Sturmian bounds for LiH₅⁷⁺ as a piece of the diamond lattice

Nuclei 1–6, of charges 1, 1, 1, 1, 3, 1, are fixed at (0,0,2), (0,2,0), (1,1,1), (1,3,3), (2,2,2) and (3,3,1), in units of 1.2/√3. An electron in ℝ³, at distances r₁, …, r₆ from them, has H = −½Δ − 1/r₁ − 1/r₂ − 1/r₃ − 1/r₄ − 3/r₅ − 1/r₆ in atomic units. We enclose its ground energy E.

Bounds are rounded outwards (lower ones down, upper ones up), and the ratios Mv/v up for E's lower bound and down for its upper one. Gaps and percentages of −E come from the printed bounds.

The point group is C₁, and no two sites are equivalent. The table gives the distances Rᵢⱼ, the potential of the other charges Zⱼ, and ⟨H⟩ (rounded up) in each nucleus's own 1s orbital. Distances, overlaps and matrices are shown rounded, but used unrounded.
site | to 1 | to 2 | to 3 | to 4 | to 5 | to 6 | Σ Zⱼ/Rᵢⱼ | 1s energy
1 | 0 | 1.96 | 1.2 | 2.30 | 1.96 | 3.02 | 3.64 | −3.83
2 | 1.96 | 0 | 1.2 | 2.30 | 1.96 | 2.30 | 3.74 | −3.92
3 | 1.2 | 1.2 | 0 | 1.96 | 1.2 | 1.96 | 5.19 | −4.79
4 | 2.30 | 2.30 | 1.96 | 0 | 1.2 | 1.96 | 4.39 | −4.30
5 | 1.96 | 1.96 | 1.2 | 1.2 | 0 | 1.2 | 3.52 | −8.01
6 | 3.02 | 2.30 | 1.96 | 1.96 | 1.2 | 0 | 4.29 | −4.21
Site 5 gives E ≤ −8.01, and merging all 8 units of charge gives E ≥ −32.

In the inner product of −½Δ + k²/2, k/rᵢ = Σₙ Pᵢₙ/n, where Pᵢₙ projects on the n² Sturmians of shell n about site i (hydrogen orbitals, all with exponent k). So H ≥ −k²/2 exactly when K = Σ ZᵢPᵢₙ/n is at most k (Birman–Schwinger). Past shell N, replacing 1/n by 1/(N+1) raises K and gives a lower bound on E, while replacing it by 0 gives an upper bound. As Σₙ Pᵢₙ = 1, either leaves a finite matrix.

For N = 1, K ≤ 4 + ½Σ ZᵢPᵢ₁, and that sum's nonzero eigenvalues are those of Mᵢⱼ = S(Rᵢⱼ)Zⱼ, with the overlap S(R) = (1+kR)e^(−kR). For a positive v, the top one lies between the least and greatest (Mv)ᵢ/vᵢ (Collatz–Wielandt). At k = 5.6, S(1.2) = 0.0093 and the rest are under 0.0005. With v = 1 the greatest ratio is 3.029. So K ≤ 4 + 3.029/2 ≤ 5.6, and E ≥ −15.68.
For the upper bound, K ≥ Σ ZᵢPᵢ₁. At k = 3, S(1.2) = 0.126, S(1.96) = 0.019, S(2.30) = 0.0080 and S(3.02) = 0.0012. Here are M and a v:
M | 1 | 2 | 3 | 4 | 5 | 6 | v | Mv/v
1 | 1 | 0.019 | 0.126 | 0.008 | 0.058 | 0.001 | 0 | –
2 | 0.019 | 1 | 0.126 | 0.008 | 0.058 | 0.008 | 0 | –
3 | 0.126 | 0.126 | 1 | 0.019 | 0.377 | 0.019 | 1 | 3.300
4 | 0.008 | 0.008 | 0.019 | 1 | 0.377 | 0.019 | 1 | 3.300
5 | 0.019 | 0.019 | 0.126 | 0.126 | 3 | 0.126 | 6 | 3.062
6 | 0.001 | 0.008 | 0.019 | 0.019 | 0.377 | 1 | 1 | 3.300
So K reaches 3.062 ≥ 3, and E ≤ −4.5.

More shells, with k tuned, give these bounds in interval arithmetic.
N | functions | tail 8/(N+1) | lower | upper | gap/(−E) | time
1 | 6 | 4 | −15.2 | −4.6 | 134% | 40 ms
2 | 30 | 8/3 | −11.0 | −5.3 | 72% | 30 ms
3 | 84 | 2 | −9.31 | −6.36 | 37% | 40 ms
4 | 180 | 8/5 | −8.67 | −7.09 | 20% | 90 ms
6 | 546 | 8/7 | −8.26 | −7.72 | 6.8% | 0.4 s
8 | 1224 | 8/9 | −8.15 | −7.89 | 3.3% | 2.8 s
9 | 1710 | 4/5 | −8.12 | −7.93 | 2.4% | 4.0 s
From N = 6 to 9 the gap falls like N^−2.6. At N = 9 the printed upper bound still doesn't beat site 5's single orbital, −8.01. An uncertified Ritz calculation in 303 Gaussians gives −8.04.

A cut only misprices the weight beyond it. Here, uncertified, are the N = 9 trial state's weights ⟨Pᵢₙ⟩ in percent, the Gaussians' ⟨1/rᵢ⟩ = −∂E/∂Zᵢ, and the same derivative of the N = 2 lower bound.
site | n=1 | 2 | 3 | 4 | 5 | 6 | 7 | n>7 | ⟨1/rᵢ⟩ | at N=2
1 | <0.1 | 0.5 | 3.7 | 14.0 | 25.4 | 20.6 | 9.6 | 26.2 | 0.518 | 1.53
2 | <0.1 | 0.6 | 4.1 | 14.9 | 25.8 | 19.7 | 8.9 | 26.0 | 0.524 | 1.53
3 | 1.9 | 11.1 | 29.6 | 29.0 | 10.4 | 5.5 | 2.8 | 9.7 | 0.865 | 1.55
4 | 1.3 | 9.7 | 29.2 | 30.7 | 11.0 | 5.5 | 2.9 | 9.7 | 0.840 | 1.55
5 | 88.7 | 10.5 | 0.7 | 0.1 | <0.1 | <0.1 | <0.1 | <0.1 | 2.98 | 4.60
6 | 1.2 | 9.2 | 28.6 | 31.2 | 11.6 | 5.5 | 2.9 | 9.8 | 0.833 | 1.55
So ⟨−½Δ⟩ ≈ −8.044 + 0.518 + 0.524 + 0.865 + 0.840 + 3×2.98 + 0.833 ≈ 4.5. Cutting only some sites from 6 shells to 2 drops the lower bound from −8.254 to −8.803 for {1} (6.9% of −E), −8.799 for {2} (6.9%), −8.581 for {6} (4.1%), −8.579 for {4} (4.1%), −8.574 for {3} (4.0%) and −8.256 for {5} (0.025%).

Changing the charge of {6}, at N = 6:
charge | E
0.25 | [−7.62, −7.14]
0.5 | [−7.83, −7.33]
0.75 | [−8.05, −7.53]
1 | [−8.26, −7.72]
1.25 | [−8.47, −7.92]
1.5 | [−8.69, −8.13]
E is concave in it, with slope −⟨1/r₆⟩. So the chords from 1 to 0.25 and 1.5 prove 0.13 ≤ ⟨1/r₆⟩ ≤ 1.94.